Choosing N-representability conditions beyond P, Q and G: 8 electrons in 7 orbitals of the molecule C=C(S)BC with its C1–C2 bond stretched to 3.20 Å

The molecule C₃H₇BS (SMILES C=C(S)BC, with its heavy atoms numbered from the left), with its C1–C2 bond stretched from 1.34 to 3.20 Å. Bond lengths in Å: C2–S 1.78; C2–B 1.56. We keep 8 electrons in 7 localized RHF/6-31G* orbitals, and freeze the other 38. Filled in the mean field: 1 = sp(C1), 2 = σ(C2–S), 3 = π(C2–B), 4 = p(S). Empty: 5 = p(C1), 6 = σ*(C2–S), 7 = p(C2).

H = Σ h_pq E_pq + ½ Σ (pq|rs)(E_pq E_rs − δ_qr E_ps), where E_pq = a_p†a_q + b_p†b_q, and a and b annihilate up and down electrons. Our bounds are for this finite model, defined by these rounded integrals, with h_pq = h_qp, (pq|rs) = (qp|rs) = (rs|pq) and all others zero. Repulsion integrals under 3 were replaced by their mean field. All energies are in millihartree.
h11 = −2045, h22 = −3219, h33 = −2468, h44 = −2328, h55 = −1733, h66 = −2407, h77 = −2610, h12 = 7, h16 = −22, h17 = 95, h23 = −1, h26 = −166, h27 = −29, h34 = −127, h35 = 19, h45 = 5, h67 = 73
(11|11) = 620, (11|22) = 174, (11|33) = 183, (11|44) = 134, (11|55) = 527, (11|66) = 165, (11|77) = 227, (22|22) = 623, (22|33) = 415, (22|44) = 377, (22|55) = 146, (22|66) = 530, (22|77) = 464, (33|33) = 486, (33|44) = 243, (33|55) = 154, (33|66) = 387, (33|77) = 480, (44|44) = 469, (44|55) = 118, (44|66) = 377, (44|77) = 252, (55|55) = 608, (55|66) = 139, (55|77) = 184, (66|66) = 503, (66|77) = 440, (77|77) = 618
(15|15) = 63, (17|17) = 15, (23|23) = 29, (24|24) = 20, (26|26) = 130, (27|27) = 33, (34|34) = 4, (36|36) = 19, (37|37) = 25, (46|46) = 19, (67|67) = 29
(11|12) = 3, (11|16) = −11, (11|17) = 59, (11|26) = 24, (11|27) = −13, (11|35) = 8, (11|45) = −3, (11|67) = −7, (22|12) = −5, (22|16) = 8, (22|17) = −32, (22|26) = 54, (22|27) = 20, (22|34) = 24, (22|35) = −9, (22|67) = 7, (33|16) = 3, (33|17) = −33, (33|26) = 105, (33|27) = 5, (33|34) = 7, (33|35) = −11, (33|67) = 14, (44|12) = −5, (44|16) = 7, (44|17) = −15, (44|26) = −71, (44|27) = 12, (44|34) = 8, (44|35) = −4, (55|16) = −9, (55|17) = 54, (55|26) = 16, (55|27) = −9, (55|35) = 10, (55|45) = −3, (55|67) = −5, (66|12) = −4, (66|16) = 8, (66|17) = −30, (66|26) = 43, (66|27) = 11, (66|34) = 14, (66|35) = −8, (66|67) = 4, (77|12) = 3, (77|16) = 4, (77|17) = −44, (77|26) = 134, (77|27) = −8, (77|34) = 8, (77|35) = −10, (77|67) = 6
(12|26) = 4, (12|27) = −4, (12|67) = −3, (13|37) = −3, (15|57) = 9, (17|26) = −11, (23|24) = 13, (23|36) = 20, (23|46) = −6, (24|36) = 3, (24|46) = −17, (26|27) = −7, (26|35) = −3, (27|67) = 28

How cheaply can we bound the energy E of the lowest singlet to within 0.4? The variational 2-RDM (two-electron reduced density matrix) lower bound, or bootstrap, is a semidefinite program. Its unknowns are the one- and two-body moments (expectation values), and it minimizes ⟨H⟩ under conditions that the true state meets. The moments that it finds, the minimizer, need not be those of any state. They can be taken real, and averaged over spin rotations. We start with the sum rules ⟨N⟩ = 8, ⟨E_pq N⟩ = 8⟨E_pq⟩ and ⟨S²⟩ = 0, and with ⟨O†O⟩ ≥ 0 for every O that removes two electrons (the P condition), adds two (Q) or moves one (G). At each step we try further conditions, going on to larger ones, up to a limit, if none gains much. We shortlist them by their results, and from that list keep the cheapest that meets the target, or else the cheapest that gains at least nine tenths as much as the best.

For orbital 1, say, α1 = a1†a1, β1 = b1†b1, α1′ = 1 − α1, n1 = E11, m1 = 2 − n1, q1 = n1 − 1, S1 is its spin, and z1 and s1 project on zero and single occupation. A configuration lists the number of electrons in each orbital. The upper bound comes from a trial state, here the lowest singlet eigenvector, at −12003.400. Its main configurations, with their weights rounded down, are 1212101 69.7%, 2212100 10.2%, 1221101 7.8%, 1212110 6.0%, 2221100 1.7%, 1221110 1.5%. Numbers are computed in floating point unless they are called proved. Proved bounds are rounded outwards. Unproved energies and gains can be off by 1 in their last digit, as we round them so that they add up. Working uses the printed numbers, an expectation value given without working uses the unrounded moments, and a 0 may be a small number rounded.

Step 1. P, Q and G give −12012.414, which leaves a gap of 9.014. We show a few of the moments, rounded, in units of 10⁻⁴. We mostly pick ones that differ a lot from the trial state's, or that a test below depends on.
moment | meaning | trial state | minimizer
q1q5 | excess electrons in sp(C1) times excess electrons in p(C1) | −1 | −561
q5q7 | excess electrons in p(C1) times excess electrons in p(C2) | 4 | 516
S1·S3 | spin correlation of sp(C1) and π(C2–B) | −3653 | −2860
S5·S7 | spin correlation of p(C1) and p(C2) | −3743 | −2998
E62 | an electron from σ(C2–S) to σ*(C2–S) | −658 | −607
E75² | a pair from p(C1) to p(C2) | 0 | 38
E31E75 | electrons from sp(C1) to π(C2–B) and from p(C1) to p(C2) | −49 | −2041
Against the trial state, the minimizer changes the terms of H that move no electrons by +2.76. Among the others, it saves most on moving an electron from σ(C2–S) to σ*(C2–S) (−4.61), then an electron from sp(C1) to p(C2) (−2.77), then a pair from σ(C2–S) to σ*(C2–S) (−2.48).

To find the numbered tests, we scan thousands of simple inequalities at the minimizer, and pick a few that it breaks, favouring short ones with a large estimated gain. For contrast, we sometimes add one that it meets.

Erdahl's T1 condition is ⟨O†O + OO†⟩ ≥ 0 for any sum O of products of three annihilators. The three-body terms cancel.
(1) This tests the amplitude for moving two electrons from sp(C1) and p(C1) to π(C2–B) and p(C2) with the T1 operators u = a1a5b5 and v = a3a5b7, writing (u,v) for ⟨u†v + vu†⟩.
(u,u) = ⟨α1α5β5 + α1′α5′β5′⟩ = ⟨1 − α1 − α5 − β5 + α1α5 + α1β5 + α5β5⟩ = 10000 − 5889 − 4821 − 4821 + 3381 + 2048 + 13 = −89, which is already impossible
(v,v) = ⟨α3α5β7 + α3′α5′β7′⟩ = ⟨1 − α3 − α5 − β7 + α3α5 + α3β7 + α5β7⟩ = 10000 − 5733 − 4821 − 3834 + 948 + 1522 + 2956 = 1038
(u,v) = ⟨a3†b7†b5a1⟩ = −350
For O = 5u + v, (O,O) = 25(−89) + 1038 + 10(−350) = −4687, which is impossible. The trial state gives 1518.

(2) An orbital that is empty or doubly occupied acts as a spin ½ (Anderson's pseudospin), which adding a pair flips. W = ¼[(n5 − 1)(n7 − 1) + (E57² + E75²)] is a product of the pseudospins of p(C1) and p(C2). It is ¼ or −¾ if neither is singly occupied, and otherwise 0. So W ≤ ¼(1 − s5).
⟨¼(1 − s5) − W⟩ = ⟨¼ − ¼ s5 − ¼ q5q7 − ½ E75²⟩ = 2500 − ¼(9616) − ¼(516) − ½(38) = −52, which is impossible. The trial state gives 7.7.

(3) X = β1 + α5 + β5 − 1 takes integer values, so X(X − 1) ≥ 0.
⟨½X(X − 1)⟩ = ⟨1 − β1 − α5 − β5 + β1α5 + β1β5 + α5β5⟩ = 10000 − 5889 − 4821 − 4821 + 2048 + 3381 + 13 = −89, which is impossible. The trial state gives 16.8. Mixing in 89/105.8 ≈ 84% of the trial state would repair it, so alone it can close at most that much of the gap.

T2 is like T1, but for products of a creator followed by two annihilators. T2′ extends T2 by letting each of its two squares add its own single annihilators, on any of the same orbitals, to O. Braces limit O to some orbitals. Doublet or quartet limits O to that spin. We can ask that a few orbitals have a positive reduced density matrix, with only the electron numbers and spins that the other orbitals can complete. Its higher moments are new unknowns, shared with any other condition on those orbitals.
A condition's cost is its number of Lagrange multipliers: one for an equation or inequality, and r(r + 1)/2 for each spin block with r rows, which makes 3724 for P, Q and G. Its least eigenvalue is that of its matrix at the current minimizer, in the moments' units, with a row for each distinct product of operators. Its gain is the rise in the bound when we add it and solve again. A density matrix has a row for each allowed state. Higher moments are chosen to make the least eigenvalue as large as possible, even where kept conditions share them.
To search for good orbitals for a type of condition, we estimate the gains of many choices, solve with up to three of the most promising, and list the best. Other candidates may just take the orbitals of a numbered test. In all we solve with 17 conditions, and list 9.
condition | cost | least eigenvalue | gain
(3) alone | 1 | – | 0.569
(1) with any coefficients | 3 | −188 | 1.194
density matrix of {5,7} | 15 | −26 | 0.194
(3) for every choice of orbitals | 42 | – | 0.569
(2) for every choice of orbitals | 42 | – | 0.181
density matrix of {1,3,5} | 105 | −37 | 2.445
T1 on {1,3,5,7} | 220 | −444 | 2.857
quartet T2 on {2,3,6,7} | 300 | −42 | 1.210
T2′ on {2,6,7} | 606 | −65 | 1.093
We keep T1 on {1,3,5,7}, and the gap falls to 6.157.

Step 2.
moment | meaning | trial state | minimizer
m2n6 | holes in σ(C2–S) times electrons in σ*(C2–S) | 409 | 551
S1·S3 | spin correlation of sp(C1) and π(C2–B) | −3653 | −3305
S5·S6 | spin correlation of p(C1) and σ*(C2–S) | −338 | −101
E62 | an electron from σ(C2–S) to σ*(C2–S) | −658 | −666
E72n6 | an electron from σ(C2–S) to p(C2), times electrons in σ*(C2–S) | 100 | 200

(4) This tests the amplitude for moving an electron from σ(C2–S) to p(C2) with the T1 operators u = a2a6b7, v = a2b2a6 and w = a6b6a7.
(u,u) = ⟨α2α6β7 + α2′α6′β7′⟩ = ⟨α2′ − α2′α6 − α2′β7 + α6β7⟩ = 170 − 150 − 104 + 107 = 23
(v,v) = ⟨α2β2α6 + α2′β2′α6′⟩ = ⟨α6 + α2′β2′ − α2′α6 − β2′α6⟩ = 539 + 98 − 150 − 125 = 362
(w,w) = ⟨α6β6α7 + α6′β6′α7′⟩ = ⟨1 − α6 − β6 − α7 + α6β6 + α6α7 + β6α7⟩ = 10000 − 539 − 539 − 4013 + 129 + 65 + 107 = 5210
(u,v) = ⟨b7†b2α2′ − b7†b2α6⟩ = −1 − 113 = −114
(u,w) = ⟨a7†b6†b7a2⟩ = −373
(v,w) = ⟨−a7†b6†b2a2⟩ = 98
For O = 15u + 4v + w, (O,O) = 225(23) + 16(362) + 5210 + 120(−114) + 30(−373) + 8(98) = −7909, which is impossible. The trial state gives 3257.

(5) Let T = S1 + S2 + S6, the spin of sp(C1), σ(C2–S) and σ*(C2–S), and X = s1 − s2 − s6. If just 1 is singly occupied, X = 1 and a spin is left over, so T² ≥ ¾. Otherwise X ≤ 0. So T² ≥ ¾X.
⟨T² − ¾X⟩ = ⟨(3/2) s2 + (3/2) s6 + 2 S1·S2 + 2 S1·S6 + 2 S2·S6⟩ = (3/2)(144) + (3/2)(819) + 2(−93) + 2(−525) + 2(−37) = 134.5, so it holds. The trial state gives 578.

Three sets in braces give the orbitals for each of O's three factors.
We solve with 15 conditions, and list 7.
condition | cost | least eigenvalue | gain
T1 on {2,6,7} | 37 | −51 | 0.561
quartet T2 on {2,6,7} | 45 | −29 | 0.536
density matrix of {1,3,5} | 105 | −3.2 | 0.409
T1 on {2,3,6,7} | 220 | −51 | 0.780
T1 on {2,6}{2,6,7}{1,3,5,6,7} | 583 | −75 | 1.561
T2′ on {2,6,7} | 606 | −75 | 1.065
doublet T1 on {2,6}{1,2,7}{2,3,5,6,7} | 741 | −74 | 1.552
We keep T1 on {2,6}{2,6,7}{1,3,5,6,7}, and the gap falls to 4.596.

Step 3.
moment | meaning | trial state | minimizer
s5 | p(C1) singly occupied | 9965 | 9817
q3m4 | excess electrons in π(C2–B) times holes in p(S) | 1181 | 1280
q3q5 | excess electrons in π(C2–B) times excess electrons in p(C1) | −35 | −139
S5·S6 | spin correlation of p(C1) and σ*(C2–S) | −338 | −205
E62 | an electron from σ(C2–S) to σ*(C2–S) | −658 | −671

(6) X = m4 − q3 − q5, or 4 less the electrons in π(C2–B), p(S) and p(C1), takes integer values, so X² ≥ X.
⟨X⟩ = ⟨m4 − q3 − q5⟩ = 1344 − 1361 − (−165) = 148
⟨X²⟩ = ⟨2 + m4 − s3 + 2 z4 − s5 − 2 q3m4 + 2 q3q5 − 2 m4q5⟩ = 20000 + 1344 − 8623 + 2(12) − 9817 − 2(1280) + 2(−139) − 2(10) = 70
⟨½X(X − 1)⟩ = ½(70) − ½(148) = −39, which is impossible. The trial state gives 2.6.

(7) The spin of σ(C2–S) can't pair fully with sp(C1) and σ*(C2–S) at once. They have spin j ≤ 1, and its product with a spin ½ is at least −(j + 1)/2. So S2·(S1 + S6) ≥ −s2.
⟨s2 + S1·S2 + S2·S6⟩ = 142 + (−65) + (−42) = 35, so it holds. The trial state gives 59.

We solve with 34 conditions, and list 12. From a long list like this one we also drop some at random, but never the best of all.
condition | cost | least eigenvalue | gain
quartet T2 on {2,6,7} | 45 | −8.5 | 0.054
density matrix of {3,4,5} | 105 | −0.78 | 0.025
density matrix of {1,2,6} | 105 | −1.1 | 0.026
density matrix of {2,6,7} | 105 | −1.4 | 0.578
T1 on {5}{4,5,7}{1,3,4,6} | 218 | −48 | 0.214
T1 on {2,3,6,7} | 220 | −19 | 0.120
T2′ on {2,6,7} | 606 | −9.6 | 0.194
quartet T2 on {2,3,6,7}†{2,6,7}{1,3,4,6,7} | 1176 | −17 | 0.409
T1 on {1,2,3,4,6,7} | 2695 | −45 | 0.856
T2′ on {2,3,6,7} | 2928 | −32 | 1.084
T2′ on {1,3,4,5,6}†{1,3,5}{1,5,7} | 3868 | −96 | 0.477
quartet T2 on {1,2,3,4,6,7} | 4095 | −27 | 0.778
The last addition has cut the gain of quartet T2 on {2,6,7} from 0.536 to 0.054. We keep T2′ on {2,3,6,7}, and the gap falls to 3.512.

Step 4.
moment | meaning | trial state | minimizer
S1·S3 | spin correlation of sp(C1) and π(C2–B) | −3653 | −3309
S1·S6 | spin correlation of sp(C1) and σ*(C2–S) | −396 | −566
S5·S6 | spin correlation of p(C1) and σ*(C2–S) | −338 | −155
E53 | an electron from π(C2–B) to p(C1) | 578 | 1036
E71 | an electron from sp(C1) to p(C2) | −3240 | −3334
Against the trial state, the minimizer changes the terms of H that move no electrons by +5.68. Among the others, it saves most on moving an electron from sp(C1) to p(C2) (−1.88), then an electron from π(C2–B) to p(C1) (−1.65), then an electron from p(S) to π(C2–B) (−1.19).

We solve with 13 conditions, and list 7.
condition | cost | least eigenvalue | gain
T2′ on {3,4,7} | 606 | −2.1 | 0.001
T1 on {1,3,4,5,7} | 875 | −103 | 0.533
T1 on {1,2,3,4,6,7} | 2695 | −64 | 0.437
quartet T2 on {1,3,4,5}†{1,3,4,5,6,7}{2,3,4,5,6,7} | 3570 | −117 | 0.640
quartet T2 on {1,3,4,5,6,7} | 4095 | −124 | 0.594
all of T1 | 6958 | −142 | 1.452
quartet T2 | 10878 | −135 | 0.842
We keep all of T1, and the gap falls to 2.060.

Step 5.
moment | meaning | trial state | minimizer
q5 | excess electrons in p(C1) | −32 | −117
s5 | p(C1) singly occupied | 9965 | 9876
S5·S7 | spin correlation of p(C1) and p(C2) | −3743 | −3580
E53 | an electron from π(C2–B) to p(C1) | 578 | 673
E71 | an electron from sp(C1) to p(C2) | −3240 | −3274

We solve with 6 conditions, and list 4.
condition | cost | least eigenvalue | gain
quartet T2 on {1,3,4,5,7} | 1275 | −0.34 | 0.000
density matrices of {1,2,6,7} and {1,3,5,7} | 1804 | −0.78 | 0.736
T2′ on {2,3,4,6,7} | 10455 | −28 | 0.534
quartet T2 | 10878 | −11 | 0.036
We keep the density matrices of {1,2,6,7} and {1,3,5,7}, and the gap falls to 1.324.

Step 6.
moment | meaning | trial state | minimizer
q5 | excess electrons in p(C1) | −32 | −82
s5 | p(C1) singly occupied | 9965 | 9908
S1·S4 | spin correlation of sp(C1) and p(S) | −463 | −407
E34 | an electron from p(S) to π(C2–B) | 3131 | 3160
E62 | an electron from σ(C2–S) to σ*(C2–S) | −658 | −657

Three-positivity is ⟨O†O⟩ ≥ 0 for every O with terms of degree one and three, with the three-body moments as new unknowns.
We solve with 7 conditions, and list 5.
condition | cost | least eigenvalue | gain
density matrix of {2,3,4,6} | 902 | −0.25 | 0.162
three-positivity on {2,3,4,6} | 5732 | −8.5 | 0.099
T2′ on {2,3,4,6,7} | 10455 | −23 | 0.471
three-positivity on {2,3,4,6,7} | 21330 | −25 | 0.684
all of T2 | 69874 | −20 | 1.046
We keep all of T2, and the gap falls to 0.278.

These six additions cost 82367, and meet the target. Leaving out each addition in turn would lose 0.000, 0.000, 0.000, 0.001, 0.394 and 1.046. So all of T1, the costliest that the target can spare, could now be dropped, which would save 6958 and leave a gap of 0.279. For comparison, P, Q and G would leave 2.755 with all of T1 at a cost of 6958, or 0.717 with all of T2′ at a cost of 74781.

For the conditions that we kept, the Lagrange multipliers write H as a constant plus terms with nonnegative expectation values (a sum-of-squares certificate, too long to print). Rounding them and the trial state, checking in exact arithmetic and rounding the result outwards proves −12003.679 ≤ E ≤ −12003.400.
Evaluating the certificate in the trial state shows where the remaining gap is, rounded so as to add up: 0.001 in P, 0.006 in Q, 0.058 in G, 0.003 in all of T1, 0.075 in the density matrices of {1,2,6,7} and {1,3,5,7} and 0.135 in all of T2. The other conditions have under 0.001 each.